Casimir inequalities for a spin-(½, 1, ½) Heisenberg strip with three sites, one triangle and one square per cell

Each cell n ∈ ℤ has spins aₙ, bₙ and cₙ of lengths ½, 1 and ½ (ħ = 1), and

H = Σₙ [aₙ·bₙ + bₙ·cₙ + aₙ·cₙ + bₙ·bₙ₊₁ + cₙ·aₙ₊₁].

Bound the ground-state energy per cell, e, in exact rationals by adding angular momenta.

Bounds and percentage ranges are rounded outwards (lower ends down, upper ends up), but a fraction's decimal after ≈ is rounded to the nearest. The gap and percentages come from the printed bounds.

Averaged over n, let x = ⟨aₙ·bₙ + bₙ·cₙ⟩/2, y = ⟨aₙ·cₙ⟩, z = ⟨bₙ·bₙ₊₁⟩ and u = ⟨cₙ·aₙ₊₁⟩, so that e = 2x + y + z + u. A block here is two groups of spins, with one coupling inside each and one between them. The pairs in a group of total length A add up to [A(A + 1) − Σs(s + 1)]/2, and groups of lengths A ≥ B have a scalar product in [−B(A + 1), AB]. A block's lowest level, averaged over its images under the lattice's symmetries, is a linear inequality on the means, and a linear program combines these.

Single bonds give x ≥ −1, y ≥ −3/4, z ≥ −2 and u ≥ −3/4, so e ≥ −2 − 3/4 − 2 − 3/4 = −11/2 = −5.5.

Blocks of three spins:
- With a₁ + c₁ of length 0 or 1, b₁·(a₁ + c₁) + 2 a₁·c₁ is at least 0 − 3/2 = −3/2 or −2 + 1/2 = −3/2, so x + y ≥ −3/4 (the last optimum had −7/4).
- c₁·(b₁ + a₂) ≥ −½×(3/2 + 1), so x + u ≥ −5/4 (was −7/4).
- b₂·(b₁ + b₃) ≥ −1×(2 + 1), so z ≥ −3/2 (was −2).
Then e = (x + y) + (x + u) + z ≥ −3/4 − 5/4 − 3/2 = −7/2 = −3.5. An optimal point is x = −1/2, y = −1/4, z = −3/2, u = −3/4. Such blocks of four, five or six gain nothing in x, y, z and u alone.

Bring in the uncoupled p = ⟨aₙ·aₙ₊₁ + cₙ·cₙ₊₁⟩/2, which must cancel in the end:
- With a₂ + c₂ of length 0 or 1, (a₂ + c₂)·(c₁ + b₂ + a₃) + 3 a₂·c₂ is at least 0 − 9/4 = −9/4 or −3 + 3/4 = −9/4, so 2x + 3y + 2u + 2p ≥ −9/4.
- b₂·(b₁ + a₂ + c₂ + b₃) ≥ −1×(3 + 1), so x + z ≥ −2.
- With c₁ + a₂ of length 0 or 1, −2 a₁·(c₁ + a₂) + c₁·a₂ is at least 0 − 3/4 = −3/4 or −1 + 1/4 = −3/4, so −2y + u − 2p ≥ −3/4.
- a₁·a₂ ≤ ½×½, so p ≤ 1/4.
Then e = (1/5)(x + y) + (2/5)(2x + 3y + 2u + 2p) + (x + z) + (1/5)(−2y + u − 2p) − (2/5)p ≥ −3/20 − 9/10 − 2 − 3/20 − 1/10 = −33/10 = −3.3. An optimal point is x = −3/5, y = −3/20, z = −7/5, u = −11/20, p = 1/4.

Bring in the uncoupled q = ⟨bₙ·aₙ₊₁ + cₙ·bₙ₊₁⟩/2, r = ⟨aₙ·bₙ₊₁ + bₙ·cₙ₊₁⟩/2 and t = ⟨bₙ·bₙ₊₂⟩, which must cancel in the end:
- With b₁ + a₂ + c₂ + b₃ of length 0, 1, 2 or 3, 3 b₂·(b₁ + a₂ + c₂ + b₃) + b₁·a₂ + b₁·c₂ + b₁·b₃ + a₂·c₂ + a₂·b₃ + c₂·b₃ is at least 0 − 11/4 = −11/4, −6 − 7/4 = −31/4, −9 + 1/4 = −35/4 or −12 + 13/4 = −35/4, so 6x + y + 6z + 2q + 2r + t ≥ −35/4.
- With b₁ + a₂ of length ½ or 3/2, 3 c₁·(b₁ + a₂) + b₁·a₂ is at least −9/4 − 1 = −13/4 or −15/4 + 1/2 = −13/4, so 3x + 3u + q ≥ −13/4.
- With a₁ + b₁ of length ½ or 3/2, −3 a₂·(a₁ + b₁) + a₁·b₁ is at least −3/4 − 1 = −7/4 or −9/4 + 1/2 = −7/4, so x − 3p − 3q ≥ −7/4.
- With a₂ + b₂ of length ½ or 3/2, −3 a₁·(a₂ + b₂) + a₂·b₂ is at least −3/4 − 1 = −7/4 or −9/4 + 1/2 = −7/4, so x − 3p − 3r ≥ −7/4.
- With a₁ + c₁ of length 0 or 1, −b₂·(a₁ + c₁) + a₁·c₁ is at least 0 − 3/4 = −3/4 or −1 + 1/4 = −3/4, so y − q − r ≥ −3/4.
- b₁·b₃ ≤ 1×1, so t ≤ 1.
Then e = (1/6)(6x + y + 6z + 2q + 2r + t) + (5/18)(2x + 3y + 2u + 2p) + (1/9)(3x + 3u + q) + (2/27)(x − 3p − 3q) + (1/27)(x − 3p − 3r) + (1/9)(−2y + u − 2p) + (2/9)(y − q − r) − (1/6)t ≥ −35/24 − 5/8 − 13/36 − 7/54 − 7/108 − 1/12 − 1/6 − 1/6 = −55/18 ≈ −3.0556. An optimal point is x = −7/12, y = 1/12, z = −4/3, u = −23/36, p = −1/36, q = 5/12, r = 5/12, t = 1.

All two-group blocks of up to six among seven consecutive spins (ordered a₁, b₁, c₁, a₂, …), with 12 unknowns, give e ≥ −3.0382 from 11 inequalities, a separate certificate that is not printed. The uncoupled p, q, r and t were picked with hindsight, by trying subsets of the means in this program's certificate.

From above, take products of blocks in which two groups at full length are coupled to their least total spin. The projection theorem gives the moments, and a bond between blocks has their product. Periods of 1, 2 and 3 cells were searched.
- Single spins, repeated every two cells: point a₁, c₁, b₂ up and b₁, a₂, c₂ down. Then x = −1/2, y = 1/4, z = −1 and u = −1/4, so e ≤ −2.
- Pairs: nothing lower was found.
- Up to five spins, repeated every two cells: couple b₁ + a₂ (spin 3/2) with c₁ + b₂ (spin 3/2) to a singlet, so that, for example, ⟨b₁·b₂⟩ = −5/3, ⟨c₁·a₂⟩ = −5/12 and ⟨b₁·c₁⟩ = −5/6; couple c₂ with a₃ to a singlet, so that ⟨c₂·a₃⟩ = −3/4. Then x = (2×0 − 2×5/6)/4 = −5/12, y = 0, z = (−5/3 + 0)/2 = −5/6 and u = (−5/12 − 3/4)/2 = −7/12, so e ≤ −9/4 = −2.25.

Numerically, locally translation-invariant density matrices on 9 spins certify e ≥ −2.903 (0.8 s for the best cluster tried), and a matrix-product state of bond dimension 32 certifies e ≤ −2.801 (2 s). The gap between the rational bounds −3.0382 (from all two-group blocks) and −9/4 is 0.788, about 28% of |e| ≈ 2.801. By the numerical bounds, the rational lower bound's own error is 17 to 31% of that gap.

The matrix-product state has x = −0.594, y = 0.113, z = −1.180, u = −0.546, p = −0.093, q = 0.404, r = 0.306 and t = 0.664 (uncertified). Its excess over −55/18, which includes its own error, is the sum of each inequality's slack times its multiplier:

inequality | slack | multiplier | product
6x + y + 6z + 2q + 2r + t ≥ −35/4 | 0.303 | 1/6 | 0.051
2x + 3y + 2u + 2p ≥ −9/4 | 0.123 | 5/18 | 0.034
3x + 3u + q ≥ −13/4 | 0.234 | 1/9 | 0.026
x − 3p − 3q ≥ −7/4 | 0.223 | 2/27 | 0.017
x − 3p − 3r ≥ −7/4 | 0.517 | 1/27 | 0.019
−2y + u − 2p ≥ −3/4 | 0.164 | 1/9 | 0.018
y − q − r ≥ −3/4 | 0.153 | 2/9 | 0.034
t ≤ 1 | 0.336 | 1/6 | 0.056

These products, from the rounded means, add up to 0.255.